A particle in a convex octagon

The vertices are A(0, 0), B(1, 0), C(7, 1), D(8, 2), E(8, 3), F(5, 5), G(3, 5) and H(0, 4). Bound the lowest eigenvalue λ of the continuum −∇² with hard walls.

Bounds are rounded outwards (lower ones down, upper ones up), and mean energies are rounded up. Gaps and errors come from the printed bounds.

Each side has a linear function d that vanishes on it, and a point's distance from it is d/|∇d|.

side | function | length | value at (3, 3) | length/distance
AB | d₁ = y | 1 | 3 | 1/3
BC | d₂ = 6y + 1 − x | √37 | 16 | 37/16
CD | d₃ = y + 6 − x | √2 | 6 | 1/3
DE | d₄ = 8 − x | 1 | 5 | 1/5
EF | d₅ = 25 − 2x − 3y | √13 | 10 | 13/10
FG | d₆ = 5 − y | 2 | 2 | 1
GH | d₇ = x + 12 − 3y | √10 | 6 | 5/3
HA | d₈ = x | 4 | 3 | 4/3

The area is S = 31, the perimeter P = 22.2648, and the last column adds up to Q = 8.4792. As d₂ + 3d₆ + d₇ = 28, the inradius is R ≤ 28/(√37 + 3 + √10) ≤ 2.287. With j = 2.4048255… the first zero of J₀, the classical inequalities for convex regions give:

name | inequality | bound
Hersch | λ ≥ (π/2R)² | 0.4717
Makai | λ ≥ (πP/4S)² | 0.3181
Faber–Krahn | λ ≥ πj²/S | 0.5860
Pólya–Szegő | λ ≤ j²Q/2S | 0.7910
Pólya | λ ≤ (πP/2S)² | 1.273

Next, |∇ψ|² = (∂yψ)² + (∂xψ)². The longest chords in these directions are (14/3)×(0, 1) (between G and (3, 1/3)) and 8×(1, 0) (between E and (0, 3)). On a chord t×v, the squared derivative along v costs at least π²/t², so λ ≥ π²(9/196 + 1/64) ≥ 0.6074.

Barta's bound is the infimum of −∇²φ/φ for a positive φ. With φ = d₁^0.4 d₂^0.6 d₃^0.4 d₄^0.6 d₅^0.4 d₆^0.5 d₇^0.5 d₈^0.9 that ratio is

0.24/d₁² + 8.88/d₂² + 0.48/d₃² + 0.24/d₄² + 3.12/d₅² + 0.25/d₆² + 2.5/d₇² + 0.09/d₈² − 2.88/(d₁d₂) − 0.32/(d₁d₃) + 0.96/(d₁d₅) + 0.4/(d₁d₆) + 1.2/(d₁d₇) − 3.36/(d₂d₃) − 0.72/(d₂d₄) + 7.68/(d₂d₅) + 3.6/(d₂d₆) + 11.4/(d₂d₇) + 1.08/(d₂d₈) − 0.48/(d₃d₄) + 0.32/(d₃d₅) + 0.4/(d₃d₆) + 1.6/(d₃d₇) + 0.72/(d₃d₈) − 0.96/(d₄d₅) + 0.6/(d₄d₇) + 1.08/(d₄d₈) − 1.2/(d₅d₆) − 2.8/(d₅d₇) + 1.44/(d₅d₈) − 1.5/(d₆d₇) − 0.9/(d₇d₈).

Exact Bernstein coefficients on 16 triangles show it to be at least 0.54. At (3.6, 2.8), where d = (2.8, 14.2, 5.2, 4.4, 9.4, 2.2, 7.2, 3.6), it is 0.5412. This bound is below Faber–Krahn's.

Crouzeix–Raviart elements prove λ₂ ≥ 1.30, so Temple's bound is mean − variance/(1.30 − mean). The trial states are d₁d₂d₃d₄d₅d₆d₇d₈ times a polynomial. The mean energy and variance below belong to the polynomial that is best for Temple, and Rayleigh's upper bound has its own.

degree | terms | mean | variance | Temple | Rayleigh | gap/Rayleigh | time
0 | 1 | 0.8648 | 0.615 | no bound | 0.8648 | – | 6 ms
1 | 3 | 0.8066 | 0.546 | no bound | 0.8046 | – | 7 ms
2 | 6 | 0.7645 | 0.471 | no bound | 0.7441 | – | 8 ms
4 | 15 | 0.7509 | 0.3342 | 0.1422 | 0.7202 | 80% | 10 ms
6 | 28 | 0.7468 | 0.2417 | 0.3098 | 0.7136 | 57% | 20 ms
8 | 45 | 0.7420 | 0.1934 | 0.3954 | 0.7115 | 44% | 40 ms

Lehmann–Goerisch with 1141 quintic finite-element functions gives 0.7098342 ≤ λ ≤ 0.7098348. Measured from the latter, Temple's error at degree 8 is about 190 times Rayleigh's. At B, with 170.5°, ψ grows as r^1.06, but these polynomials as r².